An electron in a nanocrystal of cubic symmetry with 32 facets

In nm, the crystal is cut out by x + y + z ≤ 6 and 3x + y + z ≤ 13, with their images under every permutation and sign change of x, y and z. Bound the lowest eigenvalue λ of the continuum −∇² with hard walls, and the confinement energy 38.1λ/m meV for an effective mass of m = 0.13 electron masses.

Bounds are rounded outwards (lower ones down, upper ones up). Gaps, percentages and energies in meV come from the printed bounds.

facet | copies | corners | area | distance from (0, 0, 0) | copies×area/distance
x + y + z = 6 | 8 | (7/2, 5/2, 0), (5/2, 7/2, 0), (0, 7/2, 5/2), (0, 5/2, 7/2), (5/2, 0, 7/2), (7/2, 0, 5/2) | 69√3/8 | 2√3 | 69/2
3x + y + z = 13 | 24 | (13/3, 0, 0), (7/2, 5/2, 0), (7/2, 0, 5/2) | 25√11/24 | 13√11/11 | 275/13

The volume is 138 + 325/3 = 739/3, and a ball of that volume has a lower level (Faber–Krahn), so λ ≥ 0.6526. A trial state that is constant on scaled copies of the surface gives λ ≤ π²Σ(area/distance)/(3×volume) ≈ π²×55.654/(3×246.33), at most 0.7433.

The section at height z or −z has the area S = 166/3 − 32z/3 − 2z²/3 for 0 ≤ z ≤ 5/2, 72 − 24z + 2z² for 5/2 ≤ z ≤ 7/2 and 338 − 156z + 18z² for 7/2 ≤ z ≤ 13/3. By Faber–Krahn in the plane it costs at least V = (2.4048255…)²π/S, so the lowest level of −f″ + Vf is a lower bound. With each slab's least V, integrate −f″ + Vf = 0.591f downwards from f(13/3) = 0:

down to z | largest S | V ≥ | −f′/f
4.25 | 0.1250 | 145 | 15.8
4 | 2.000 | 9.08 | 4.03
3.75 | 6.125 | 2.96 | 2.34
3.5 | 12.50 | 1.45 | 1.62
3.25 | 15.13 | 1.20 | 1.27
3 | 18.00 | 1.00 | 1.04
2.75 | 21.125 | 0.860 | 0.880
2.5 | 24.50 | 0.741 | 0.752
2.25 | 27.96 | 0.649 | 0.645
2 | 31.33 | 0.579 | 0.553
1.75 | 34.63 | 0.524 | 0.471
1.5 | 37.83 | 0.480 | 0.396
1.25 | 40.96 | 0.443 | 0.327
1 | 44.00 | 0.412 | 0.261
0.75 | 46.96 | 0.386 | 0.196
0.5 | 49.83 | 0.364 | 0.133
0.25 | 52.63 | 0.345 | 0.069
0 | 55.33 | 0.328 | 0.0025

With no node and f still growing at the middle, λ ≥ 0.591. Among states even under x → −x, y → −y and z → −z, Liu's Crouzeix–Raviart bound (9552 faces) puts the first two levels above 0.646 and 1.85. Given the second, Lehmann–Goerisch turns each Ritz upper bound into a lower one, here with polynomials on 57 tetrahedra:

degree | functions | lower | upper | gap/upper | time
2 | 91 | 0.674 | 0.685 | 1.6% | 20 ms
3 | 288 | 0.67775 | 0.67831 | 0.083% | 30 ms
4 | 662 | 0.67793 | 0.67811 | 0.027% | 80 ms
6 | 2169 | 0.678006 | 0.678039 | 0.0049% | 0.5 s

With 0.678006 ≤ λ ≤ 0.678039, the energy is 198.707 to 198.718 meV, of which Faber–Krahn proves 96% and the slices 87%. The lowest level that is odd under x → −x lies in [1.37819, 1.37873], by the same method, so it is 205.19 to 205.37 meV higher.